Four neutrons in the 0j15/2 shell with a schematic force: bounds on the lowest I = 0 level

Four neutrons occupy one j = 15/2 orbit, a finite basis of 16 states. In MeV,
H = −n₀ − 2 n₂ − n₄ + 3 n₆ + 3 n₈ + 2 n₁₀ − 3 n₁₂ − n₁₄,
where n_J counts the pairs of angular momentum J = 0, 2, …, 14. Bound E, the lowest of the three levels with total spin I = 0.

Bounds are rounded outwards (lower ones down, upper ones up), and the certificate's collected terms down. Gaps and percentages come from the printed numbers.

⟨H⟩ depends only on the mean n_J ≥ 0, so minimizing it under any conditions that every state obeys bounds E from below. There are 4·3/2 = 6 pairs, so E ≥ 6·(−3) = −18. Written as a sum over pairs, I² fixes X = 6 n₂ + 20 n₄ + 42 n₆ + 72 n₈ + 110 n₁₀ + 156 n₁₂ + 210 n₁₄ at I(I + 1) + 4·2·j(j + 1) = 510. These sum rules give −15.16, at n₂ = 71/25 and n₁₂ = 79/25.

The square of the rank-k multipole operator (k = 2, …, 15) can't be negative. Recoupled into pairs, it is G_k = 4 + 2 Σ R_k(J) n_J ≥ 0, with R_k(J) = −16{15/2 15/2 J; 15/2 15/2 k} (a 6j symbol). With v particles unpaired (the seniority), the quasi-spin Casimir gives n₀ = (4 − v)(14 − v)/32. The levels divide into 1 with v = 0 and 2 with v = 4, so n₀ ≤ 7/4.

Of these 15 inequalities the minimum violates one. Each step imposes the violated one that raises the bound most. Bounds come from the unrounded minima.
1. G₃ = 4 − (881790 n₀ + 642694 n₂ + 194470 n₄ − 236642 n₆ − 400722 n₈ − 164970 n₁₀ + 294294 n₁₂ + 248430 n₁₄)/440895 is −2.25 there. Imposing G₃ ≥ 0 gives E ≥ −12.56, at n₂ ≈ 0.677, n₄ ≈ 2.39 and n₁₂ ≈ 2.94.
Now all 15 hold. For a certificate, subtract the conditions with rounded multipliers, collect terms, and give all 6 pairs the lowest coefficient:
H ≥ H − 1.16 G₃ + 0.0128 (X − 510)
≥ −11.168 + 1.320 n₀ − 0.233 n₂ − 0.233 n₄ + 2.914 n₆ + 2.867 n₈ + 2.973 n₁₀ − 0.229 n₁₂ + 2.341 n₁₄
≥ −11.168 − 6·0.233 ≥ −12.57. The unrounded certificate, which isn't printed, proves the stronger −12.56.
Leaving out one group at a time, the linear program falls to −15.16 without the odd-rank G_k, and can spare seniority or the even-rank G_k.

Trial states in this sector bound E from above. The one of seniority 0, with n_J ≈ 1.75, 0.18, 0.32, 0.46, 0.61, 0.75, 0.89, 1.04, gives E ≤ −1.42. One of greatest G₂, with n_J ≈ 0.99, 0.06, 1.73, 1.08, 0.13, 0.01, 0.01, 1.99, gives E ≤ −1.21. The best I = 0 vector in 86 determinants (40 ms), with n_J ≈ 0.33, 0.91, 0.91, 0.21, 0.52, 1.22, 1.70, 0.20, gives E ≤ −3.70. The best vector's excess of 8.87 MeV over −12.57 comes from the certificate's terms (multiplier times value in the unrounded state), led by 3.206·1.22 for n₁₀ (44%), 1.16·1.41 for G₃ (18%), 3.1·0.519 for n₈ (18%), 3.147·0.213 for n₆ (8%) and 1.553·0.330 for n₀ (6%).

For O of the form a†a†a† (T1) or a†a†a (T2), the three-body terms of O†O + OO† ≥ 0 cancel, which leaves 40 matrix conditions on the n_J, of size ≤ 8. Step 1 violates eleven, above all T2 at rank 9/2. That one implies 31 n₀ − 26 n₂ − 4 n₄ + 125 n₆ + 44 n₈ + 111 n₁₀ − 29 n₁₂ + 7 n₁₄ ≥ 0, where step 1 has −112, and this cut alone gives −9.66. With all 40, a minimum (uncertified) has n_J ≈ 0.00, 0.44, 2.14, 0.45, 0.00, 0.40, 2.58, 0.00.
conditions | E ≥ | gap | time
sum rules | −15.16 | 280% | <1 ms
linear program | −12.56 | 216% | 1 ms
+ T1 | −12.56 | 216% | 20 ms
+ T2 | −8.61 | 120% | 50 ms
Gaps to the upper bound are shares of the 4.10 MeV of binding below 0.40, the mean energy of all states. So −8.61 ≤ E ≤ −3.70 MeV, with the lower bound from the T2 row, whose own certificate isn't printed.

Nearby spins have these numbers of levels, two lower bounds and upper bound.
I | levels | linear program | + T1, T2 | E ≤
0 | 3 | −12.56 | −8.61 | −3.70
2 | 4 | −12.63 | −8.68 | −3.21
3 | 2 | −12.71 | −8.73 | −0.45
4 | 6 | −12.81 | −8.80 | −4.53
5 | 3 | −12.94 | −8.88 | −2.74
6 | 7 | −13.09 | −8.98 | −4.83
7 | 4 | −13.27 | −9.10 | −0.77
8 | 7 | −13.48 | −9.23 | −5.13
A further trial vector, of unrestricted spin, puts the ground state at or below −7.70. Run on all 23 possible spins, listed or not, the linear program excludes none. Adding T1 and T2 excludes no more.